Raising a 2-RDM bound without knowing the answer: the valence electrons of BeO⁻ at 1.44 Å

BeO⁻, with its nuclei 1.44 Å apart along z. We keep 9 electrons in 8 delocalized ROHF/cc-pVTZ orbitals of the doublet, named by their main parts, and freeze the other 4. Filled in the mean field: 1 = sp(O) + σ(Be–O), 2 = sp(O) − σ(Be–O), 3 = πx(Be–O), 4 = πy(Be–O). Half filled: 5 = sp(Be). Empty: 6 = πx*(Be–O), 7 = πy*(Be–O), 8 = σ*(Be–O).

H = Σ h_pq E_pq + ½ Σ (pq|rs)(E_pq E_rs − δ_qr E_ps), where E_pq = a_p†a_q + b_p†b_q, and a and b annihilate up and down electrons. Our bounds are for this finite model, defined by these rounded integrals, with h_pq = h_qp, (pq|rs) = (qp|rs) = (rs|pq) and all others zero. Repulsion integrals under 15 were replaced by their mean field. All energies are in millihartree.
h11 = −5473, h22 = −4656, h33 = −4363, h44 = −4363, h55 = −1892, h66 = −2646, h77 = −2646, h88 = −2869, h15 = 162, h18 = 763, h25 = −329, h28 = −342, h36 = 946, h47 = 946, h58 = −362
(11|11) = 757, (11|22) = 688, (11|33) = 649, (11|44) = 649, (11|55) = 227, (11|66) = 384, (11|77) = 384, (11|88) = 470, (22|22) = 692, (22|33) = 586, (22|44) = 586, (22|55) = 225, (22|66) = 365, (22|77) = 365, (22|88) = 435, (33|33) = 608, (33|44) = 553, (33|55) = 223, (33|66) = 370, (33|77) = 349, (33|88) = 422, (44|44) = 608, (44|55) = 223, (44|66) = 349, (44|77) = 370, (44|88) = 422, (55|55) = 351, (55|66) = 298, (55|77) = 298, (55|88) = 262, (66|66) = 365, (66|77) = 333, (66|88) = 341, (77|77) = 365, (77|88) = 341, (88|88) = 384
(12|12) = 140, (13|13) = 123, (14|14) = 123, (16|16) = 27, (17|17) = 27, (18|18) = 68, (23|23) = 33, (24|24) = 33, (26|26) = 16, (27|27) = 16, (28|28) = 42, (34|34) = 28, (36|36) = 88, (38|38) = 27, (47|47) = 88, (48|48) = 27, (56|56) = 42, (57|57) = 42, (58|58) = 23, (67|67) = 16, (68|68) = 30, (78|78) = 30
(11|15) = −32, (11|18) = −141, (11|25) = 60, (11|28) = 69, (11|36) = −167, (11|47) = −167, (11|58) = 51, (22|12) = 33, (22|15) = −21, (22|18) = −103, (22|25) = 58, (22|28) = 61, (22|36) = −142, (22|47) = −142, (22|58) = 45, (33|15) = −22, (33|18) = −104, (33|25) = 44, (33|28) = 46, (33|36) = −147, (33|47) = −128, (33|58) = 43, (44|15) = −22, (44|18) = −104, (44|25) = 44, (44|28) = 46, (44|36) = −128, (44|47) = −147, (44|58) = 43, (55|12) = −32, (55|28) = −21, (55|36) = 27, (55|47) = 27, (55|58) = −35, (66|12) = −28, (66|18) = −27, (66|36) = −16, (66|47) = −20, (77|12) = −28, (77|18) = −27, (77|36) = −20, (77|47) = −16, (88|12) = −56, (88|15) = −18, (88|18) = −56, (88|25) = 21, (88|36) = −49, (88|47) = −49, (88|58) = 24
(12|15) = 18, (12|18) = 17, (12|36) = −32, (12|47) = −32, (13|16) = −49, (13|26) = −23, (13|68) = 38, (14|17) = −49, (14|27) = −23, (14|78) = 38, (16|38) = 16, (17|48) = 16, (18|25) = −18, (18|28) = −41, (18|36) = 58, (18|47) = 58, (25|36) = −23, (25|47) = −23, (28|36) = −40, (28|47) = −40, (36|47) = 72, (36|58) = −15, (47|58) = −15, (56|68) = 18, (57|78) = 18

We want a good lower bound on the energy E of the lowest doublet, and will compare with a trial state only at the end. The variational 2-RDM (two-electron reduced density matrix) lower bound, or bootstrap, is a semidefinite program. Its unknowns are the one- and two-body moments (expectation values), and it minimizes ⟨H⟩ under conditions that the true state meets. The moments that it finds, the minimizer, need not be those of any state. They can be taken real, and averaged over spin rotations and the changes of orbitals' signs that leave H unchanged. For an open shell, averaging over rotations makes the program smaller but the bound weaker. We start with the sum rules ⟨N⟩ = 9, ⟨E_pq N⟩ = 9⟨E_pq⟩ and ⟨S²⟩ = ¾, and with ⟨O†O⟩ ≥ 0 for every O that removes two electrons (the P condition), adds two (Q) or moves one (G). At each step we try further conditions, going on to larger ones, up to a limit, if none gains much. We shortlist them by their results, and from that list keep the cheapest that gains at least nine tenths as much as the best.

For orbital 1, say, α1 = a1†a1, β1 = b1†b1, α1′ = 1 − α1, n1 = E11, m1 = 2 − n1, q1 = n1 − 1, S1 is its spin, and s1 projects on single occupation. Numbers are computed in floating point unless they are called proved. Proved bounds are rounded outwards. Unproved energies and gains can be off by 1 in their last digit, as we round them so that they add up. Working uses the printed numbers, an expectation value given without working uses the unrounded moments, and a 0 may be a small number rounded.

Step 1. P, Q and G give −21337.397. We show a few of the moments, rounded, in units of 10⁻⁴.
moment | meaning | minimizer
m3 | holes in πx(Be–O) | 806
m4 | holes in πy(Be–O) | 806
n6 | electrons in πx*(Be–O) | 674
m3n6 | holes in πx(Be–O) times electrons in πx*(Be–O) | 987
m4n7 | holes in πy(Be–O) times electrons in πy*(Be–O) | 987
n6n7 | electrons in πx*(Be–O) times electrons in πy*(Be–O) | 442
S3·S6 | spin correlation of πx(Be–O) and πx*(Be–O) | −259
S4·S7 | spin correlation of πy(Be–O) and πy*(Be–O) | −259
S5·S8 | spin correlation of sp(Be) and σ*(Be–O) | −105
E63E74 | electrons from πx(Be–O) to πx*(Be–O) and from πy(Be–O) to πy*(Be–O) | −2811
E63² | a pair from πx(Be–O) to πx*(Be–O) | −1969
E74² | a pair from πy(Be–O) to πy*(Be–O) | −1969

Erdahl's T1 condition is ⟨O†O + OO†⟩ ≥ 0 for any sum O of products of three annihilators. The three-body terms cancel. T2 is like T1, but for products of a creator followed by two annihilators. The negative eigenvalues of the whole T1 matrix, over spin orbitals, add up to −3111 in those units, with most weight on products of the orbitals 356 (6%), 457 (6%), 258 (6%) and 556 (5%). Those of T2 add up to −10244, led by 6†47 (3%), 7†36 (3%), 6†36 (2%) and 7†47 (2%).

To find the numbered tests, we scan thousands of simple inequalities at the minimizer, and pick a few that it breaks, favouring short ones with a large estimated gain.

(1) X = α5 + α8 − α2′ takes integer values, so X(X − 1) ≥ 0.
⟨½X(X − 1)⟩ = ⟨α2′ − α2′α5 − α2′α8 + α5α8⟩ = 194 − 149 − 86 + 8 = −33, which is impossible.

(2) W = S4·S7 − S5·S7 vanishes unless πy*(Be–O) has an unpaired electron. If only orbital 4 has one too, W ≥ −¾, and if only 5 has, W ≥ −¼. If both have, W is 0 in the quartet and ±½√3 in the doublets. So, rounding down, W ≥ −⅞ s7.
⟨⅞ s7 + S4·S7 − S5·S7⟩ = ⅞(290) + (−259) − 99 ≈ −104, which is impossible.

(3) The spin of πy(Be–O) can couple to πy*(Be–O) only while that holds one electron, and S4·S7 is −¾ in a singlet and ¼ in a triplet. So S4·S7 ≥ −¾ s7.
⟨¾ s7 + S4·S7⟩ = ¾(290) + (−259) = −41.5, which is impossible.

Braces limit O to some orbitals. Three sets in braces give the orbitals for each of O's three factors. Doublet or quartet limits O to that spin. We can ask that a few orbitals have a positive reduced density matrix, with only the electron numbers and spins that the other orbitals can complete. Its higher moments are new unknowns, shared with any other condition on those orbitals.
A condition's cost is its number of Lagrange multipliers: one for an equation or inequality, and r(r + 1)/2 for each spin block with r rows, which makes 6304 for P, Q and G. Its least eigenvalue is that of its matrix at the current minimizer, in the moments' units, with a row for each distinct product of operators. Its gain is the rise in the bound when we add it and solve again. A density matrix has a row for each allowed state. Higher moments are chosen to make the least eigenvalue as large as possible, even where kept conditions share them.
To search for good orbitals for a type of condition, we estimate the gains of many choices, solve with up to three of the most promising, and list the best. Other candidates may just take the orbitals of a numbered test. In all we solve with 15 conditions, and list 11.
condition | cost | least eigenvalue | gain
(1) alone | 1 | – | 0.169
(2) alone | 1 | – | 0.310
density matrix of {4,7} | 15 | −7.1 | 0.080
(3) for every choice of orbitals | 56 | – | 0.172
density matrix of {2,5,8} | 105 | −3.5 | 0.687
quartet T2 on {4,6,7}†{3,6,7}{4,6,7} | 171 | −68 | 0.859
T1 on {4,5,7,8} | 220 | −92 | 0.787
(2) for every choice of orbitals | 336 | – | 0.792
T2 on {6,7,8}†{3,4}{6,7,8} | 837 | −77 | 1.139
density matrix of {4,5,7,8} | 944 | −2.2 | 1.631
T1 on {5,8}{4,6,7}{2,3,5,7,8} | 1271 | −93 | 2.132
We keep T1 on {5,8}{4,6,7}{2,3,5,7,8}, and the bound rises to −21335.265.

Step 2. From here on we mostly pick moments that have changed a lot, or that a test below depends on.
moment | meaning | last minimizer | minimizer
m2q5 | holes in orbital 2 times excess electrons in sp(Be) | 133 | 234
S3·S5 | spin correlation of πx(Be–O) and sp(Be) | 2 | −73
S3·S6 | spin correlation of πx(Be–O) and πx*(Be–O) | −259 | −284
E63 | an electron from πx(Be–O) to πx*(Be–O) | 247 | 248
E34E76 | electrons from πy(Be–O) to πx(Be–O) and from πx*(Be–O) to πy*(Be–O) | −414 | −438

The negative eigenvalues of T1 add up to −1729, led by 258 (9%), 347 (6%), 238 (4%) and 158 (4%). Those of T2 add up to −7751, led by 8†67 (3%), 6†28 (2%), 8†68 (2%) and 8†38 (2%).

(4) X = α5 + α8 − α1′ − α2′ takes integer values, so X(X − 1) ≥ 0.
⟨½X(X − 1)⟩ = ⟨α1′ + α2′ + α1′α2′ − α1′α5 − α1′α8 − α2′α5 − α2′α8 + α5α8⟩ = 49 + 198 + 7 − 14 − 46 − 153 − 78 + 18 = −19, which is impossible.

(5) W = S3·S6 − S5·S6 vanishes unless πx*(Be–O) has an unpaired electron. If only orbital 3 has one too, W ≥ −¾, and if only 5 has, W ≥ −¼. If both have, W is 0 in the quartet and ±½√3 in the doublets. So, rounding down, W ≥ −⅞ s6.
⟨⅞ s6 + S3·S6 − S5·S6⟩ = ⅞(355) + (−284) − 66 ≈ −39, which is impossible.

(6) This tests the amplitude for moving two electrons from πy(Be–O) and πx*(Be–O) to πx(Be–O) and πy*(Be–O) with the T2 operators u = b7†a4a7, v = b6†a4a6 and w = b6†a3a7, writing (u,v) for ⟨u†v + vu†⟩.
(u,u) = ⟨α4α7β7′ + α4′α7′β7⟩ = ⟨α7 − α4′α7 + α4′β7 − α7β7⟩ = 331 − 319 + 137 − 160 = −11, which is already impossible
(v,v) = ⟨α4α6β6′ + α4′α6′β6⟩ = ⟨α6 − α4′α6 + α4′β6 − α6β6⟩ = 337 − 98 + 84 − 160 = 163
(w,w) = ⟨α3β6′α7 + α3′β6α7′⟩ = ⟨α7 + α3′β6 − α3′α7 − β6α7⟩ = 331 + 127 − 101 − 75 = 282
(u,v) = ⟨−a6†b7†b6a7⟩ = 26
(u,w) = ⟨−a3†b7†b6a4⟩ = −7
(v,w) = ⟨a3†a7†a6a4⟩ = −226
For O = 5u − 4v − 3w, (O,O) = 25(−11) + 16(163) + 9(282) − 40(26) − 30(−7) + 24(−226) = −1383, which is impossible.

We solve with 13 conditions, and list 11.
condition | cost | least eigenvalue | gain
(4) alone | 1 | – | 0.108
(5) alone | 1 | – | 0.046
density matrix of {3,5,6} | 105 | −2.9 | 0.109
T2 on {6,7}†{3,4}{6,7} | 172 | −37 | 0.213
quartet T2 on {6,7,8}†{3,6,7,8}{4,6,7,8} | 465 | −33 | 0.346
T1 on {2,3,5,6,8} | 875 | −44 | 0.696
density matrix of {4,5,7,8} | 944 | −1.1 | 0.508
density matrix of {1,2,5,8} | 944 | −0.68 | 1.495
density matrix of {3,4,6,7} | 944 | −1.1 | 0.593
T1 on {1,2,5,8}{1,2,5,8}{3,5,6,8} | 1411 | −42 | 1.331
T2 on {5,6,7,8}†{3,4}{6,7,8} | 1476 | −38 | 0.438
We keep the density matrix of {1,2,5,8}, and the bound rises to −21333.770.

Step 3.
moment | meaning | last minimizer | minimizer
q5 | excess electrons in sp(Be) | 319 | 215
s5 | sp(Be) singly occupied | 9571 | 9639
S5·S8 | spin correlation of sp(Be) and σ*(Be–O) | −52 | −26
S6·S7 | spin correlation of πx*(Be–O) and πy*(Be–O) | 39 | 45
E63² | a pair from πx(Be–O) to πx*(Be–O) | −1796 | −1869

The negative eigenvalues of T1 add up to −1172, led by 348 (9%), 556 (6%), 238 (3%) and 358 (3%). Those of T2 add up to −5453, led by 6†38 (3%), 8†67 (3%), 6†36 (3%) and 6†48 (3%).

(7) This tests the amplitude for moving two electrons from πy(Be–O) and πx*(Be–O) to πx(Be–O) and πy*(Be–O) with the T2 operators u = b6†a3a6, v = b7†a3a7, w = b6†a4a7 and x = b7†a4a6.
(u,u) = ⟨α3α6β6′ + α3′α6′β6⟩ = ⟨α6 − α3′α6 + α3′β6 − α6β6⟩ = 341 − 314 + 131 − 165 = −7, which is already impossible
(v,v) = ⟨α3α7β7′ + α3′α7′β7⟩ = ⟨α7 − α3′α7 + α3′β7 − α7β7⟩ = 333 − 98 + 82 − 159 = 158
(w,w) = ⟨α4β6′α7 + α4′β6α7′⟩ = ⟨α7 + α4′β6 − α4′α7 − β6α7⟩ = 333 + 78 − 313 − 75 = 23
(x,x) = ⟨α4α6β7′ + α4′α6′β7⟩ = ⟨α6 − α4′α6 + α4′β7 − α6β7⟩ = 341 − 96 + 135 − 75 = 305
(u,v) = ⟨−a6†b7†b6a7⟩ = 30
(u,w) = ⟨a4†a7†a6a3⟩ = −4
(u,x) = ⟨−a3†b7†b6a4⟩ = −13
(v,w) = ⟨−a4†b7†b6a3⟩ = −39
(v,x) = ⟨a3†a7†a6a4⟩ = −220
(w,x) = ⟨−a7†b7†b6a6⟩ = 10
For O = 3u − 3v − 2w − 2x, (O,O) = 9(−7) + 9(158) + 4(23) + 4(305) − 18(30) − 12(−4) − 12(−13) + 12(−39) + 12(−220) + 8(10) = −693, which is impossible.

(8) This tests the amplitude for moving two electrons from πx(Be–O) and σ*(Be–O) to sp(Be) and πx*(Be–O) with the T1 operators u = a5b5a6, v = a3a5b8, w = a3a5b5 and x = a3b5a8.
(u,u) = ⟨α5β5α6 + α5′β5′α6′⟩ = ⟨1 − α5 − β5 − α6 + α5β5 + α5α6 + β5α6⟩ = 15
(v,v) = ⟨α3α5β8 + α3′α5′β8′⟩ = ⟨α3′ − α3′α5 − α3′β8 + α5β8⟩ = 150
(w,w) = ⟨α3α5β5 + α3′α5′β5′⟩ = ⟨α3′ − α3′α5 − α3′β5 + α5β5⟩ = 310
(x,x) = ⟨α3β5α8 + α3′β5′α8′⟩ = ⟨α3′ − α3′β5 − α3′α8 + β5α8⟩ = 212
(u,v) = ⟨a6†b5†b8a3⟩ = −49
(u,w) = ⟨−a6†a3 + a6†a3α5 + a6†a3β5⟩ = −61
(u,x) = ⟨a5†a6†a8a3⟩ = 46
(v,w) = ⟨−b8†b5α3′ + b8†b5α5⟩ = 17
(v,x) = ⟨−a5†b8†b5a8⟩ = −18
(w,x) = ⟨a8†a5α3′ − a8†a5β5⟩ = −8
For O = 7u + 2v + w − x, (O,O) = 49(15) + 4(150) + 310 + 212 + 28(−49) + 14(−61) − 14(46) + 4(17) − 4(−18) − 2(−8) = −857, which is impossible.

T2′ extends T2 by letting each of its two squares add its own single annihilators, on any of the same orbitals, to O.
We solve with 17 conditions, and list 12.
condition | cost | least eigenvalue | gain
(7) alone | 1 | – | 0.254
T1 on {5}{3,5}{5,6,8} | 31 | −16 | 0.110
T1 on {3,4}{6,7}{2,3,4,5,8} | 633 | −18 | 0.166
T2 on {3,6,7}†{6,7}{3,4,7} | 681 | −34 | 0.314
density matrix of {3,5,6,8} | 944 | −1.2 | 0.593
density matrix of {3,4,6,7} | 944 | −0.97 | 0.609
T1 on {1,2,5,8}{1,2,5,8}{3,5,6,8} | 1411 | −35 | 0.612
quartet T2 on {1,2,6,7}†{1,4,6,7,8}{3,4,6,7,8} | 1830 | −29 | 0.379
density matrices of {3,4,6,7} and {3,5,6,8} | 1888 | −1.2 | 1.030
T2′ on {3,4,6,7}†{3,4,6}{3,6,7} | 2380 | −54 | 0.361
T1 on {1,2,4,5,7,8} | 2695 | −30 | 0.521
T1 on {1,2,5,8}{3,4,6,7}{5,6,7,8} | 5476 | −34 | 0.922
We keep the density matrices of {3,4,6,7} and {3,5,6,8}, and the bound rises to −21332.740.

Step 4.
moment | meaning | last minimizer | minimizer
q5 | excess electrons in sp(Be) | 215 | 146
s5 | sp(Be) singly occupied | 9639 | 9735
S4·S7 | spin correlation of πy(Be–O) and πy*(Be–O) | −266 | −274
S5·S7 | spin correlation of sp(Be) and πy*(Be–O) | 65 | 78
E73E64 | electrons from πx(Be–O) to πy*(Be–O) and from πy(Be–O) to πx*(Be–O) | 1802 | 1683

The negative eigenvalues of T1 add up to −847, led by 348 (10%), 167 (6%), 248 (6%) and 477 (4%).

(9) This tests the spins and occupations of πy(Be–O), sp(Be) and πy*(Be–O) with the T2 operators u = b7†b5a7, v = b4†a4b5, w = α7a5 and x = β7a5.
(u,u) = ⟨β5α7β7′ + β5′α7′β7⟩ = ⟨β7 + β5α7 − β5β7 − α7β7⟩ = 341 + 133 − 185 − 146 = 143
(v,v) = ⟨α4β4′β5 + α4′β4β5′⟩ = ⟨α4′ − α4′β4′ − α4′β5 + β4′β5⟩ = 335 − 129 − 131 + 181 = 256
(w,w) = ⟨α5α7 + α5′α7⟩ = ⟨α7⟩ = 341
(x,x) = ⟨α5β7 + α5′β7⟩ = ⟨β7⟩ = 341
(u,v) = ⟨a4†b7†b4a7⟩ = 183
(u,w) = ⟨−a5†b7†b5a7⟩ = 52
(u,x) = ⟨a5†b7†b5a7⟩ = −52
(v,w) = 0
(v,x) = 0
(w,x) = ⟨α7β7⟩ = 146
For O = 4u − 3v − w + x, (O,O) = 16(143) + 9(256) + 341 + 341 − 24(183) − 8(52) + 8(−52) + 6(0) − 6(0) − 2(146) = −242, which is impossible.

We solve with 8 conditions, and list 5.
condition | cost | least eigenvalue | gain
(9) with any coefficients | 10 | −8.8 | 0.026
density matrix of {4,5,7} | 105 | −2.7 | 0.112
T1 on {2,4,5,7,8} | 875 | −30 | 0.158
density matrix of {4,5,7,8} | 944 | −1.0 | 0.464
T1 on {4,7,8}{3,5,6,7,8}{1,2,3,5,6,7} | 6832 | −32 | 0.924
We keep T1 on {4,7,8}{3,5,6,7,8}{1,2,3,5,6,7}, and the bound rises to −21331.816.

Step 5.
moment | meaning | last minimizer | minimizer
q5 | excess electrons in sp(Be) | 146 | 170
m4q5 | holes in πy(Be–O) times excess electrons in sp(Be) | −47 | −15
S4·S6 | spin correlation of πy(Be–O) and πx*(Be–O) | −19 | −9
E81 | an electron from orbital 1 to σ*(Be–O) | −117 | −127
E72E84 | electrons from orbital 2 to πy*(Be–O) and from πy(Be–O) to σ*(Be–O) | −525 | −564

The negative eigenvalues of T1 add up to −234, led by 168 (8%), 178 (6%), 356 (5%) and 447 (5%). Those of T2 add up to −1774, led by 6†38 (3%), 8†67 (3%), 6†28 (2%) and 7†47 (2%).

We solve with 8 conditions, and list 7.
condition | cost | least eigenvalue | gain
density matrix of {4,5,7,8} | 944 | −0.32 | 0.179
quartet T2 on {1,2,3,4,5,6,7,8}†{1,4,6,7,8}{3,4,6,7,8} | 7260 | −5.8 | 0.213
T1 on {2,5,6,7,8}{2,5,6,7,8}{1,3,4,5,6,7,8} | 7490 | −13 | 0.238
T2 on {1,3,4,8}†{1,3,4,6}{3,4,6,7,8} | 9346 | −3.5 | 0.049
quartet T2 on {1,2,3,4,7,8}†{1,3,4,5,6,7,8}{2,3,4,5,6,7,8} | 14196 | −8.1 | 0.514
all of T1 | 15792 | −17 | 0.659
T2′ on {1,2,4,5,7,8}†{1,5,7,8}{2,4,5,7,8} | 23271 | −20 | 0.536
We keep all of T1, and the bound rises to −21331.157.

Step 6.
moment | meaning | last minimizer | minimizer
q5 | excess electrons in sp(Be) | 170 | 149
s5 | sp(Be) singly occupied | 9714 | 9732
m3q5 | holes in πx(Be–O) times excess electrons in sp(Be) | 12 | −4
E63E74 | electrons from πx(Be–O) to πx*(Be–O) and from πy(Be–O) to πy*(Be–O) | −2877 | −2906
E82E63 | electrons from orbital 2 to σ*(Be–O) and from πx(Be–O) to πx*(Be–O) | 1185 | 1206

The negative eigenvalues of T2 add up to −1066, led by 7†47 (3%), 7†48 (3%), 6†38 (3%) and 1†18 (3%).

We solve with 3 conditions, and list 2.
condition | cost | least eigenvalue | gain
density matrix of {1,3,6,8} | 944 | −0.08 | 0.271
T2 on {1,5,7,8}†{1,4,7,8}{3,4,6,7,8} | 9346 | −2.1 | 0.025
We keep the density matrix of {1,3,6,8}, and the bound rises to −21330.886.

We stop here, as the conditions' gains have become small next to their total so far.

How much is still missing? The bound has risen by 6.511, while the sum of T2's negative eigenvalues, in units of 10⁻⁴, has gone from −10244 to −959. But that sum can't see what T2 itself misses, so a small one doesn't mean a small gap. To know, we need an upper bound.
A configuration lists the number of electrons in each orbital. The upper bound comes from a trial state, here the lowest doublet eigenvector, at −21326.028. Its main configurations, with their weights rounded down, are 22221000 92.3%, 22111110 2.0%, 22021200 0.80%, 22201020 0.80%, 21222000 0.74%, 22121100 0.33%. So the gap was 11.369 and is now 4.858, with 57% of it closed.

These six additions cost 27671. Leaving out each addition in turn would lose 0.000, 0.439, 0.284, 0.000, 0.486 and 0.271. So T1 on {4,7,8}{3,5,6,7,8}{1,2,3,5,6,7}, for one, could now be dropped. For comparison, P, Q and G would leave 5.756 with all of T1 at a cost of 15792, or 1.141 with all of T2′ at a cost of 164856.

For the member of the multiplet with Sz = S, which S₊ annihilates, instead of the average over rotations, P, Q and G alone would cost 18200 and leave an energy gap of 6.152.

For the conditions that we kept, the Lagrange multipliers write H as a constant plus terms with nonnegative expectation values (a sum-of-squares certificate, too long to print). Rounding them and the trial state, checking in exact arithmetic and rounding the result outwards proves −21330.887 ≤ E ≤ −21326.027.
Evaluating the certificate in the trial state shows where the remaining gap is, rounded so as to add up: 0.106 in P, 0.387 in Q, 2.168 in G, 0.237 in the density matrix of {1,2,5,8}, 0.412 in the density matrices of {3,4,6,7} and {3,5,6,8}, 0.120 in T1 on {4,7,8}{3,5,6,7,8}{1,2,3,5,6,7}, 1.183 in all of T1 and 0.245 in the density matrix of {1,3,6,8}. The other condition has under 0.001.